The magnetization curve of a spin-½ Heisenberg strip with three sites, one triangle and two squares per cell

Each cell n ∈ ℤ has spins aₙ, bₙ and cₙ of length ½ (ħ = 1), and

H = H₀ − h Sᶻ_total, with H₀ = Σₙ [−aₙ·cₙ − aₙ·aₙ₊₁ + aₙ·bₙ₊₁ − bₙ·cₙ₊₁ − cₙ·bₙ₊₁ + cₙ·aₙ₊₂].

Bound M, the ground state's Sᶻ per cell, for h ≥ 0.

Bounds on energies, M and h are rounded outwards (lower ones down, upper ones up). Widths come from the printed bounds.

Let e(h) be the ground-state energy per cell. At h = 0.9, the translates of

K = −a₂·c₂ − a₂·a₃ + a₂·b₃ − b₁·c₂ − c₂·b₃ + c₁·a₃ − 0.3 aᶻ₂ − 0.6 aᶻ₃ − 0.2 bᶻ₁ − 0.7 bᶻ₃ − 1.1 cᶻ₁ + 0.2 cᶻ₂

add up to H. The cluster also holds b₂, which this operator leaves free but the sectors count. The lowest sectors of K begin at −2.0235 for total Sᶻ = −½ (35 states), −2.0235 for ½ (35), −2.010 for 3/2 (21) and −1.998 for 5/2 (7). So e(0.9) ≥ −2.024.

Below, L ≤ e comes in the same way from clusters of up to ten spins, with the best added operator that cancels between translates. These are separate certificates, which are not printed, and L(0.9) = −1.866 improves on the bound from K. A matrix-product state with ⟨H₀⟩ ≤ ε and magnetization m (both rounded safely) gives e ≤ U = ε − hm, rounded up. Reversing all spins shows that M ≥ 0 for h > 0. A ground state at h is a trial state at h′, so (h′ − h)M ≤ U(h) − L(h′), and the best h′ on each side gives the last column. A cluster certificate proves M = 1.5 for h > 0.916.

h | ε | m | U | L | proved M
0 | −1.3388 | 0.5 | −1.3388 | −1.425 | within ±0.59
0.1 | −1.3388 | 0.5 | −1.3888 | −1.468 | 0 to 0.60
0.2 | −1.3388 | 0.5 | −1.4388 | −1.516 | 0.06 to 0.62
0.3 | −1.3388 | 0.5 | −1.4888 | −1.565 | 0.21 to 0.63
0.4 | −1.3388 | 0.5 | −1.5388 | −1.615 | 0.28 to 0.66
0.5 | −1.3388 | 0.5 | −1.5888 | −1.664 | 0.32 to 0.70
0.6 | −1.3388 | 0.5 | −1.6388 | −1.714 | 0.35 to 0.76
0.7 | −1.3388 | 0.5 | −1.6888 | −1.764 | 0.37 to 0.89
0.8 | −1.311 | 0.5347 | −1.7387 | −1.815 | 0.39 to 1.28
0.9 | −0.4999 | 1.5 | −1.8499 | −1.866 | 0.47 to 1.5
1 | −0.5 | 1.5 | −2 | −2 | 1.5

The trial states stay at m ≈ 1/2 (1/3 of saturation) from h = 0 to 0.7, but with U − L up to 0.0862 there, M is held only loosely. The trial state at h = 0 has, averaged over n, ⟨aᶻₙ⟩ = −0.305, ⟨bᶻₙ⟩ = 0.426, ⟨cᶻₙ⟩ = 0.379, ⟨aₙ·cₙ⟩ = −0.059, ⟨aₙ·aₙ₊₁⟩ = 0.149, ⟨aₙ·bₙ₊₁⟩ = −0.404, ⟨bₙ·cₙ₊₁⟩ = 0.193, ⟨cₙ·bₙ₊₁⟩ = 0.162 and ⟨cₙ·aₙ₊₂⟩ = −0.490.

At h = 0.4, the rows 0 and 0.9 give (−1.425 + 1.5388)/0.4 ≤ M ≤ (−1.5388 + 1.866)/0.5. That interval depends on the cluster (a run of sites in the order a₁, b₁, c₁, a₂, …) as follows.

best of up to three clusters of each length, by the sum of both L | L(0) | L(0.9) | M(0.4) | width, as a part of saturation | time
c₁…c₃ | −1.794 | −1.963 | 0 to 0.85 | 57% | 0.3 s
c₁…a₄ | −1.79 | −1.947 | 0 to 0.82 | 55% | 0.6 s
c₁…b₄ | −1.438 | −1.87301 | 0.25 to 0.67 | 28% | 2 s
first table (up to 10 spins) | −1.425 | −1.866 | 0.28 to 0.66 | 25% | 13 s

The rounded table can't prove an exactly flat plateau, but it limits how wide one can be. A state of magnetization M has ⟨H₀⟩ ≥ L + hM for every row of the first table. To be a ground state it must lie at or below every trial energy, which is possible only between the fields listed here for chosen values of M, and in any case not beyond the saturation bound 0.916.

M | ⟨H₀⟩ ≥ | lowest h | highest h
0 | −1.425 | 0 | (−1.3388 + 1.425)/0.5 ≤ 0.18
1/2 | −1.414 | 0 | (−0.5 + 1.414)/(1.5 − 0.5) ≤ 0.92
1 | −0.966 | (−0.966 + 1.3388)/(1 − 0.5) ≥ 0.74 | (−0.5 + 0.966)/(1.5 − 1) ≤ 0.94